Stacking of close-packed layers, with J₁, J₂, J₃, J₄ and K

An infinite stack of close-packed layers has each layer in position A, B or C, unlike the one below. Let σᵢ = +1 if the step to layer i is A→B, B→C or C→A, and −1 otherwise. The energy is the sum over i of w = −J₁σᵢ₋₁σᵢ − J₂σᵢ₋₂σᵢ − J₃σᵢ₋₃σᵢ − J₄σᵢ₋₄σᵢ − Kσᵢ₋₄σᵢ₋₃σᵢ₋₁σᵢ. Bound the least energy per layer, E₀, over all sequences, for (J₁, J₂, J₃, J₄, K) = (−2, −4, −3, −3, −1) and (−2, −3, 1, 2, 4).

Call a layer h if its two neighbours have the same position, and c otherwise. Then σ changes sign exactly at the h layers, so the letters fix every term. A sequence is a walk v → v′ on 8 states, the last three symbols, and w(x) is the cost of appending x. For any function u, u(v′) − u(v) telescopes, so E₀ ≥ min [w + u(v′) − u(v)] over all steps. Any cycle's mean cost is an upper bound, and the best u reaches the minimum mean cycle.

For (−2, −4, −3, −3, −1), no step is cheaper than appending h to ccc, so E₀ ≥ −2 − 4 − 3 − 3 − 1 = −13.

v | w(c) | w(h)
ccc | 13 | −13
cch | −7 | 7
chc | 1 | −1
chh | 5 | −5
hcc | 5 | −5
hch | −3 | 3
hhc | 5 | −5
hhh | −3 | 3

Write the state as abd, with c = +1 and h = −1. A linear program finds the best polynomial u of each degree.
Karp's algorithm finds the cycle (cch) = 6H, which gives E₀ ≤ −11/3. Gaps are relative to the full range of the energy per layer, from the minimum to the maximum mean cycle, 50/3.
Degree 1, 3 coefficients: u = (−8b − 5d)/2 gives E₀ ≥ −8, a gap of 26%.
Degree 2, 6 coefficients: u = (−25a − 45b − 30d − 20ab − 3ad − 17bd)/12 gives E₀ ≥ −14/3, a gap of 6.0%.
Degree 3, 7 coefficients: u = (−3a − 10ab − 17bd − 11abd)/6 gives E₀ ≥ −11/3. Then no excess Δ = w + u(v′) − u(v) + 11/3 is negative:

v | u | Δ(c) | Δ(h)
ccc | −41/6 | 50/3 | 0
cch | 5/2 | 0 | 14/3
chc | 35/6 | 0 | 0
chh | −7/2 | 12 | 0
hcc | 7/6 | 2/3 | 0
hch | 19/6 | 10/3 | 0
hhc | −1/6 | 10 | 2
hhh | −13/6 | 8/3 | 20/3

Δ vanishes along cch → chc → hcc → cch, which repeats (cch), the polytype 6H with layers ABCACB, so E₀ = (J₂ + 3J₃ + J₄ − J₁ − 3K)/3 = −11/3. No other cycle ties. A cheapest fault, …(cch) ccch (cch)…, pays 2/3 on hcc → ccc. Now vary J₂ alone. As E₀ is concave, certificates at the crossings and limits (not shown) prove the whole table.

a ground state | E₀ | range
(ch) = 4H | 2 + J₂ | J₂ ≤ −13/2
(cch) = 6H | (J₂ − 7)/3 | −13/2 ≤ J₂ ≤ −7/2
(ccch) = 8H | −7/2 | −7/2 ≤ J₂ ≤ 5/2
(h) = 2H | −1 − J₂ | J₂ ≥ 5/2

For (−2, −3, 1, 2, 4), no step is cheaper than appending h to hcc, so E₀ ≥ −2 − 3 + 1 − 2 − 4 = −10.

v | w(c) | w(h)
ccc | −2 | 2
cch | −2 | 2
chc | 4 | −4
chh | −8 | 8
hcc | 10 | −10
hch | 2 | −2
hhc | 8 | −8
hhh | 4 | −4

Karp's algorithm finds the cycle (chh) = 9R, which gives E₀ ≤ −6. Gaps are relative to the full range, 35/3.
Degree 1, 3 coefficients: u = a/2 gives E₀ ≥ −9, a gap of 26%.
Degree 2, 6 coefficients: u = (a + 3ab + 5ad)/2 gives E₀ ≥ −6. Then no excess Δ = w + u(v′) − u(v) + 6 is negative:

v | u | Δ(c) | Δ(h)
ccc | 9/2 | 4 | 3
cch | −1/2 | 6 | 5
chc | 3/2 | 4 | 1
chh | −7/2 | 0 | 21
hcc | −9/2 | 25 | 0
hch | 1/2 | 9 | 0
hhc | −3/2 | 11 | 0
hhh | 7/2 | 5 | 2

Δ vanishes along chh → hhc → hch → chh, which repeats (chh), the polytype 9R with layers ABCBCACAB, so E₀ = (J₁ + J₂ − 3J₃ + J₄ − 3K)/3 = −6. No other cycle ties. A cheapest fault, …(chh) chchh (chh)…, pays 9 on hch → chc and 1 on chc → hch, or 10 in all. Now vary J₂ alone.

a ground state | E₀ | range
(ch) = 4H | 2 + J₂ | J₂ ≤ −21/2
(chh) = 9R | (J₂ − 15)/3 | −21/2 ≤ J₂ ≤ −3/2
(h) = 2H | −7 − J₂ | J₂ ≥ −3/2